Uncertainty principles compared for a Coulomb-plus-linear potential in two dimensions

(a) A particle in two dimensions has H = −∇² + V with V = r/2 + 2/r (ħ²/2m = 1). E₀ is its lowest energy with angular momentum ℓ = 1. Find which inequalities for the kinetic energy T bound E₀, and how well.
(b) As in (a), with V = r/2 + 4/r.
(c) As in (a), with V = r/2 + 6/r.

Bounds are rounded outwards (lower ones down, upper ones up). Gaps and percentages come from the rounded numbers as printed.

(a) Writing ψ = re^(iθ)f(r) makes f a radial function in 4 dimensions, with ∇²f = f″ + 3f′/r and weight r³.

The radial field r^q has divergence (q + 3)r^(q − 1), so Cauchy–Schwarz gives 4T⟨r^(2q)⟩ ≥ (q + 3)²⟨r^(q − 1)⟩². The power means ⟨r^k⟩^(1/k) grow with k.

Hardy, q = −1. T ≥ ⟨1/r²⟩, so H ≥ U = r/2 + 2/r + 1/r², and
  r²(U − 11/5) = r³/2 − 11r²/5 + 2r + 1 = (r − 12/5)²(r/2 + 4/25) + (1/25)(r − 7/5)² ≥ 0
gives E₀ ≥ 11/5 = 2.2.

Coulomb, q = 0. With s = 1/⟨1/r⟩, T ≥ 9/(4s²), while ⟨r⟩ ≥ s and ⟨1/r⟩ = 1/s. So ⟨H⟩ ≥ F = s/2 + 2/s + 9/(4s²), and
  s²(F − 1937/810) = s³/2 − 1937s²/810 + 2s + 9/4 = (s − 27/10)²(s/2 + 25/81) + 13s/600 ≥ 0
gives E₀ ≥ 1937/810 > 2.391.

Intermediate, q = 1/2. With s = ⟨r⟩, ⟨1/√r⟩² ≥ 1/s and T ≥ 49/(16s²), while ⟨r⟩ = s and ⟨1/r⟩ ≥ 1/s. So ⟨H⟩ ≥ F = s/2 + 2/s + 49/(16s²), and
  s²(F − 5/2) = s³/2 − 5s²/2 + 2s + 49/16 = (1/2)s(s − 23/8)² + (3/8)(s − 91/32)² + 245/8192 ≥ 0
gives E₀ ≥ 5/2 = 2.5.

Heisenberg, q = 1. With s = √⟨r²⟩, T ≥ 4/s². But ⟨r⟩ ≤ s points the wrong way for r/2, so the minimum of s/2 + 2/s + 4/s², about 2.611, is not shown to be a bound.

Upper bound. The mean energy of any trial state is at least E₀. The state f = e^(−a²r²/2) has ⟨rⁿ⁺²⟩/⟨rⁿ⟩ = (n + 4)/(2a²) and ⟨r⟩ = 3√π/(4a), and kinetic energy 2a². So ⟨H⟩ = 2a² + 3√π/(8a) + √π·a, which has a minimum near a = 0.435, and a = 5/12 gives E₀ ≤ 25/72 + 9√π/10 + 5√π/12 = 25/72 + 79√π/60 < 2.681.

So 2.500 ≤ E₀ ≤ 2.681, a gap of 27% of the height above the bottom of the well (0.670). Numerically (uncertified) E₀ ≈ 2.6696. On the same scale the lower bounds 2.200, 2.391 and 2.500 miss it by 70%, 42% and 25%, and the upper by 1.7%.

(b) Hardy, q = −1. T ≥ ⟨1/r²⟩, so H ≥ U = r/2 + 4/r + 1/r², and
  r²(U − 47/16) = r³/2 − 47r²/16 + 4r + 1 = (1/2)r(r − 3)² + (1/16)(r − 4)² ≥ 0
gives E₀ ≥ 47/16 > 2.937.

Coulomb, q = 0. With s = 1/⟨1/r⟩, T ≥ 9/(4s²), while ⟨r⟩ ≥ s and ⟨1/r⟩ = 1/s. So ⟨H⟩ ≥ F = s/2 + 4/s + 9/(4s²), and
  s²(F − 46/15) = s³/2 − 46s²/15 + 4s + 9/4 = (s − 13/4)²(s/2 + 3/32) + (43/480)(s − 15/4)² ≥ 0
gives E₀ ≥ 46/15 > 3.066.

Intermediate, q = 1/2. With s = ⟨r⟩, ⟨1/√r⟩² ≥ 1/s and T ≥ 49/(16s²), while ⟨r⟩ = s and ⟨1/r⟩ ≥ 1/s. So ⟨H⟩ ≥ F = s/2 + 4/s + 49/(16s²), and
  s²(F − 157/50) = s³/2 − 157s²/50 + 4s + 49/16 = (s − 17/5)²(s/2 + 83/322) + (9/4025)(s − 73/12)² ≥ 0
gives E₀ ≥ 157/50 = 3.14.

Heisenberg, q = 1. With s = √⟨r²⟩, T ≥ 4/s². But ⟨r⟩ ≤ s points the wrong way for r/2, so the minimum of s/2 + 4/s + 4/s², about 3.219, is not shown to be a bound.

Upper bound. The state f = e^(−a²r²/2) has ⟨rⁿ⁺²⟩/⟨rⁿ⟩ = (n + 4)/(2a²) and ⟨r⟩ = 3√π/(4a), and kinetic energy 2a². So ⟨H⟩ = 2a² + 3√π/(8a) + 2√π·a, which has a minimum near a = 0.364, and a = 1/3 gives E₀ ≤ 2/9 + 9√π/8 + 2√π/3 = 2/9 + 43√π/24 < 3.398.

A more flexible state does better. Take f = (1 + 3r/2)φ with φ = r^(5/2) e^(−3r/2), so that f′/φ = −9r/4 + 15/4 + 5/(2r). Averaging over the normalized φ², ⟨rⁿ⁺¹⟩/⟨rⁿ⟩ = (n + 9)/3, so ⟨1/r²⟩ = 9/56, ⟨1/r⟩ = 3/8, ⟨r⟩ = 3, ⟨r²⟩ = 10 and ⟨r³⟩ = 110/3. Then
  norm = ⟨9r²/4 + 3r + 1⟩ = 45/2 + 9 + 1 = 65/2
  kinetic = ⟨81r²/16 − 135r/8 + 45/16 + 75/(4r) + 25/(4r²)⟩ = 405/8 − 405/8 + 45/16 + 225/32 + 225/224 = 1215/112
  potential = ⟨9r³/8 + 3r²/2 + 19r/2 + 12 + 4/r⟩ = 165/4 + 15 + 57/2 + 12 + 3/2 = 393/4
and E₀ ≤ (1215/112 + 393/4)/(65/2) = 12219/3640 < 3.357.

So 3.140 ≤ E₀ ≤ 3.357, a gap of 42% of the height above the bottom of the well (0.516). Numerically (uncertified) E₀ ≈ 3.3446. On the same scale the lower bounds 2.937, 3.066 and 3.140 miss it by 79%, 54% and 40%, and the upper bounds 3.398 and 3.357 by 10% and 2.4%.

(c) Hardy, q = −1. T ≥ ⟨1/r²⟩, so H ≥ U = r/2 + 6/r + 1/r², and
  r²(U − 177/50) = r³/2 − 177r²/50 + 6r + 1 = (1/2)r(r − 18/5)² + (3/50)(r − 4)² + 1/25 ≥ 0
gives E₀ ≥ 177/50 = 3.54.

Coulomb, q = 0. With s = 1/⟨1/r⟩, T ≥ 9/(4s²), while ⟨r⟩ ≥ s and ⟨1/r⟩ = 1/s. So ⟨H⟩ ≥ F = s/2 + 6/s + 9/(4s²), and
  s²(F − 109/30) = s³/2 − 109s²/30 + 6s + 9/4 = (1/2)s(s − 19/5)² + (1/6)(s − 183/50)² + 87/5000 ≥ 0
gives E₀ ≥ 109/30 > 3.633.

Intermediate, q = 1/2. With s = ⟨r⟩, ⟨1/√r⟩² ≥ 1/s and T ≥ 49/(16s²), while ⟨r⟩ = s and ⟨1/r⟩ ≥ 1/s. So ⟨H⟩ ≥ F = s/2 + 6/s + 49/(16s²), and
  s²(F − 59/16) = s³/2 − 59s²/16 + 6s + 49/16 = (1/2)s(s − 31/8)² + (3/16)(s − 193/48)² + 383/12288 ≥ 0
gives E₀ ≥ 59/16 > 3.687.

Heisenberg, q = 1. With s = √⟨r²⟩, T ≥ 4/s². But ⟨r⟩ ≤ s points the wrong way for r/2, so the minimum of s/2 + 6/s + 4/s², about 3.750, is not shown to be a bound.

Upper bound. Take f = φ = r^(11/3) e^(−4r/3), so that f′/φ = 11/(3r) − 4/3. Averaging over the normalized φ², ⟨rⁿ⁺¹⟩/⟨rⁿ⟩ = (3n + 34)/8, so ⟨1/r²⟩ = 16/217, ⟨1/r⟩ = 8/31 and ⟨r⟩ = 17/4. Then
  kinetic = ⟨16/9 − 88/(9r) + 121/(9r²)⟩ = 16/9 − 704/279 + 1936/1953 = 160/651
  potential = ⟨r/2 + 6/r⟩ = 17/8 + 48/31 = 911/248
and E₀ ≤ 160/651 + 911/248 = 20411/5208 < 3.920.

So 3.687 ≤ E₀ ≤ 3.920, a gap of 52% of the height above the bottom of the well (0.446). Numerically (uncertified) E₀ ≈ 3.9098. On the same scale the lower bounds 3.540, 3.633 and 3.687 miss it by 83%, 62% and 50%, and the upper by 2.3%.